29 free fermions in a polyomino of 16 squares

· A · · ·
· B C D E
F G H I J
K L M N O
P · · · ·

A to P are unit squares. Spinless fermions fill the lowest 29 levels λₙ of the continuum −∇² in their union, which has hard walls. Bound each level and the total energy. How evenly do they spread?

Bounds are rounded outwards (lower ones down, upper ones up). Gaps and percentages come from the printed bounds.

With area 16, the Li–Yau bound on the sum is 2π×29²/16 ≥ 330.2. Cutting the region into rectangles, and freeing each side that isn't entirely wall, lowers every level. A rectangle's levels are π² times the sum of (half-waves/length)² along x and y:

piece | size | hard on | levels/π²
AB | 1×2 | left, top | (1/2)² + (1/4)² = 5/16; (1/2)² + (3/4)² = 13/16; (1/2)² + (5/4)² = 29/16; (3/2)² + (1/4)² = 37/16; too high: (3/2)² + (3/4)² = 45/16
CDEHIJMNO | 3×3 | right, bottom, top | (1/6)² + (1/3)² = 5/36; (1/2)² + (1/3)² = 13/36; (1/6)² + (2/3)² = 17/36; (1/2)² + (2/3)² = 25/36; (5/6)² + (1/3)² = 29/36; (1/6)² + 1 = 37/36; (5/6)² + (2/3)² = 41/36; (1/2)² + 1 = 5/4; (7/6)² + (1/3)² = 53/36; (5/6)² + 1 = 61/36; (1/6)² + (4/3)² = 65/36; (7/6)² + (2/3)² = 65/36; (1/2)² + (4/3)² = 73/36; (7/6)² + 1 = 85/36; (3/2)² + (1/3)² = 85/36; too high: (5/6)² + (4/3)² = 89/36
FKP | 1×3 | left, bottom, top | (1/2)² + (1/3)² = 13/36; (1/2)² + (2/3)² = 25/36; (1/2)² + 1 = 5/4; (1/2)² + (4/3)² = 73/36; (3/2)² + (1/3)² = 85/36; too high: (3/2)² + (2/3)² = 97/36
GL | 1×2 | bottom | 0 + (1/4)² = 1/16; 0 + (3/4)² = 9/16; 1 + (1/4)² = 17/16; 0 + (5/4)² = 25/16; 1 + (3/4)² = 25/16; too high: 1 + (5/4)² = 41/16

Hard partitions raise every level:

piece | size | levels/π²
A | 1×1 | 1 + 1 = 2; too high: 1 + 2² = 5
BCDEGHIJLMNO | 4×3 | (1/4)² + (1/3)² = 25/144; (1/2)² + (1/3)² = 13/36; (1/4)² + (2/3)² = 73/144; (3/4)² + (1/3)² = 97/144; (1/2)² + (2/3)² = 25/36; (3/4)² + (2/3)² = 145/144; (1/4)² + 1 = 17/16; 1 + (1/3)² = 10/9; (1/2)² + 1 = 5/4; 1 + (2/3)² = 13/9; (3/4)² + 1 = 25/16; (5/4)² + (1/3)² = 241/144; (1/4)² + (4/3)² = 265/144; 1 + 1 = 2; (5/4)² + (2/3)² = 289/144; (1/2)² + (4/3)² = 73/36; (3/4)² + (4/3)² = 337/144; (3/2)² + (1/3)² = 85/36; (5/4)² + 1 = 41/16; (3/2)² + (2/3)² = 97/36; 1 + (4/3)² = 25/9; (1/4)² + (5/3)² = 409/144; (1/2)² + (5/3)² = 109/36; (7/4)² + (1/3)² = 457/144; too high: (3/2)² + 1 = 13/4
FKP | 1×3 | 1 + (1/3)² = 10/9; 1 + (2/3)² = 13/9; 1 + 1 = 2; 1 + (4/3)² = 25/9; too high: 1 + (5/3)² = 34/9

Crouzeix–Raviart levels μₙ on triangles of diameter at most h give 1/λₙ ≤ 1/μₙ + (0.1893h)² (Liu). This proves λ₃₁ ≥ 30.6, which lets the Lehmann–Goerisch method turn 30 piecewise polynomial Ritz functions into lower bounds. Level by level, there are four lower bounds and two upper ones:

n | ≥ cut | ≥ enclosing 5×5 box | ≥ Liu | ≥ Lehmann | ≤ Ritz | ≤ partitioned
1 | 0.61 | 0.78 | 1.59 | 1.59512 | 1.59513 | 1.72
2 | 1.37 | 1.97 | 3.00 | 3.01520 | 3.01521 | 3.57
3 | 3.08 | 1.97 | 4.63 | 4.65207 | 4.65208 | 5.01
4 | 3.56 | 3.15 | 5.14 | 5.16027 | 5.16028 | 6.65
5 | 3.56 | 3.94 | 6.43 | 6.46152 | 6.46153 | 6.86
6 | 4.66 | 3.94 | 7.44 | 7.47394 | 7.47395 | 9.94
7 | 5.55 | 5.13 | 9.45 | 9.50150 | 9.50152 | 10.49
8 | 6.85 | 5.13 | 9.61 | 9.68736 | 9.68739 | 10.97
9 | 6.85 | 6.71 | 10.47 | 10.52800 | 10.52802 | 10.97
10 | 7.95 | 6.71 | 11.16 | 11.22707 | 11.22708 | 12.34
11 | 8.01 | 7.10 | 12.18 | 12.26487 | 12.26489 | 14.26
12 | 10.14 | 7.89 | 13.19 | 13.26462 | 13.26463 | 14.26
13 | 10.48 | 7.89 | 13.77 | 13.85819 | 13.85821 | 15.43
14 | 11.24 | 9.86 | 15.45 | 15.55925 | 15.55927 | 16.52
15 | 12.33 | 9.86 | 15.85 | 15.96952 | 15.96955 | 18.17
16 | 12.33 | 10.26 | 16.60 | 16.70236 | 16.70238 | 19.74
17 | 14.53 | 10.26 | 17.99 | 18.15036 | 18.15039 | 19.74
18 | 15.42 | 11.44 | 18.93 | 19.08538 | 19.08543 | 19.74
19 | 15.42 | 11.44 | 19.60 | 19.73920 | 19.73921 | 19.81
20 | 16.72 | 12.63 | 19.60 | 19.77276 | 19.77280 | 20.02
21 | 17.82 | 13.42 | 21.04 | 21.26765 | 21.26773 | 23.10
22 | 17.82 | 13.42 | 21.94 | 22.15594 | 22.15605 | 23.31
23 | 17.88 | 14.60 | 23.35 | 23.57405 | 23.57426 | 25.30
24 | 20.01 | 14.60 | 24.11 | 24.34991 | 24.35022 | 26.60
25 | 20.01 | 15.79 | 24.95 | 25.23709 | 25.23738 | 27.42
26 | 22.82 | 15.79 | 25.91 | 26.18345 | 26.18400 | 27.42
27 | 23.30 | 16.18 | 27.27 | 27.61937 | 27.62006 | 28.04
28 | 23.30 | 16.18 | 27.32 | 27.67607 | 27.67675 | 29.89
29 | 23.30 | 17.76 | 28.41 | 28.77133 | 28.77278 | 31.33

Below, bracketing sums the cut and partitioned columns, and the finer Liu row and the last row sum theirs. The other rows are separate runs. Rows with a polynomial degree use Lehmann–Goerisch and Ritz, on meshes that are plain or graded towards the re-entrant corners. Liu's totals are compared with the last upper bound.

method | size | total ≥ | total ≤ | gap/upper | time
bracketing | 4 and 3 pieces | 356 | 499 | 29% | –
Liu, h = 0.35 | 728 edges | 406.2 | – | 12% | 90 ms
Liu, h = 0.088 | 12128 edges | 456.3 | – | 0.91% | 2.6 s
degree 2 | 217 functions | no bound, as Ritz value 30 is 31.48 | 478.3 | – | 20 ms
degree 3 | 517 functions | 453.4 | 461.6 | 1.8% | 60 ms
degree 3, graded | 823 functions | 455.8 | 461.2 | 1.2% | 0.1 s
degree 5, graded | 3241 functions | 460.5034 | 460.5082 | 0.0010% | 0.3 s

A uniform gas would have 1.81 particles per unit area. The trial determinant has these densities, uncertified:

   · 1.16    ·    ·    ·
   · 1.85 1.91 1.91 1.46
1.53 2.33 2.33 2.37 1.88
1.83 1.89 1.89 1.98 1.53
1.15    ·    ·    ·    ·